Four particles with softened gravity: the lowest level of each permutation symmetry

Four particles of equal mass move in the three-dimensional continuum at zero total momentum, with H = Σpᵢ²/2m + Σv(rᵢⱼ) over 6 pairs and v(r) = −erf(r)/r. Units are ħ = m = 1. Functions of their positions are sorted by Young diagrams, from the symmetric [4] to the antisymmetric [1,1,1,1]. Bound the bottom E of the spectrum for each diagram. Which orderings follow?

Bounds and ranges are rounded outwards (lower ends down, upper ends up); error margins can move even an exact value by one in its last digit. Gaps come from the printed numbers.

Pairs. At zero total momentum H is the sum over pairs of ap² + v with a = 2/4 (Hall–Post), so an even pair is above that operator's lowest even level, and an odd pair above its lowest odd one (0 if there is none). These are at least −0.3312 and −0.1228. On average, even pairs outnumber odd ones by the diagram's content, Σ(column − row).
Stars. H is also half the sum, over each choice of a central particle, of the others moving independently around it in ap² + v with a = 1/3 (Lévy-Leblond). They must fill its levels as if each column of the diagram were one kind of fermion. Let Fₙ be the sum of the lowest n states; labels such as 1p count the levels within a partial wave. A column of length n then contributes [(4 − n)Fₙ + nFₙ₋₁]/2. The lowest states are at or above −0.4140 (1s) and −0.1783 (1p ×3).
diagram | content | even, odd pairs | pairs: E ≥
[4] | 6 | 6, 0 | −1.988
[3,1] | 2 | 4, 2 | −1.571
[2,2] | 0 | 3, 3 | −1.362
[2,1,1] | −2 | 2, 4 | −1.154
[1,1,1,1] | −6 | 0, 6 | −0.737
Stars beat pairs for none of these; for [1,1,1,1] they give 2 F₃ ≥ −1.542.

Upper bounds come from one determinant for each column, a product that has exactly that symmetry because the columns fill nested sets of oscillator orbitals, the lowest being exp(−r²/2s), filled in the order x, y, z, xx, xy, xz, yy, …. With Q quanta, their internal kinetic energy is (Q + 4.5)/2s, and their potential energy is a sum of Talmi integrals Iₖ, the means of v in the densities r²ᵏ exp(−r²/2s). As v is concave in r², any tangent α + λr² lies above it, and that solvable problem bounds E from the same side (envelope theory). The gap to the best lower bound is relative to the size of the lower bound.
diagram | Q | ⟨V⟩ | s | E ≤ | envelope: E ≤ | gap
[4] | 0 | 6I₀ | 1.83 | −1.906 | −1.329 | 4.1%
[3,1] | 1 | 4I₀ + 2I₁ | 2.54 | −1.408 | −0.892 | 10%
[2,2] | 2 | (11/4)I₀ + (5/2)I₁ + (3/4)I₂ | 3.61 | −1.045 | −0.639 | 23%
[2,1,1] | 2 | 2I₀ + 4I₁ | 3.67 | −1.000 | −0.639 | 13%
[1,1,1,1] | 3 | 6I₁ | 5.66 | −0.675 | −0.479 | 8.4%

What follows. The bounds order 9 of the 10 pairs of diagrams, through chains of these steps: [4] is below [3,1]; [3,1] is below [2,2] and [2,1,1]; [2,2] and [2,1,1] are below [1,1,1,1]. The step from [4] to [3,1] costs between 0.33 and 0.58.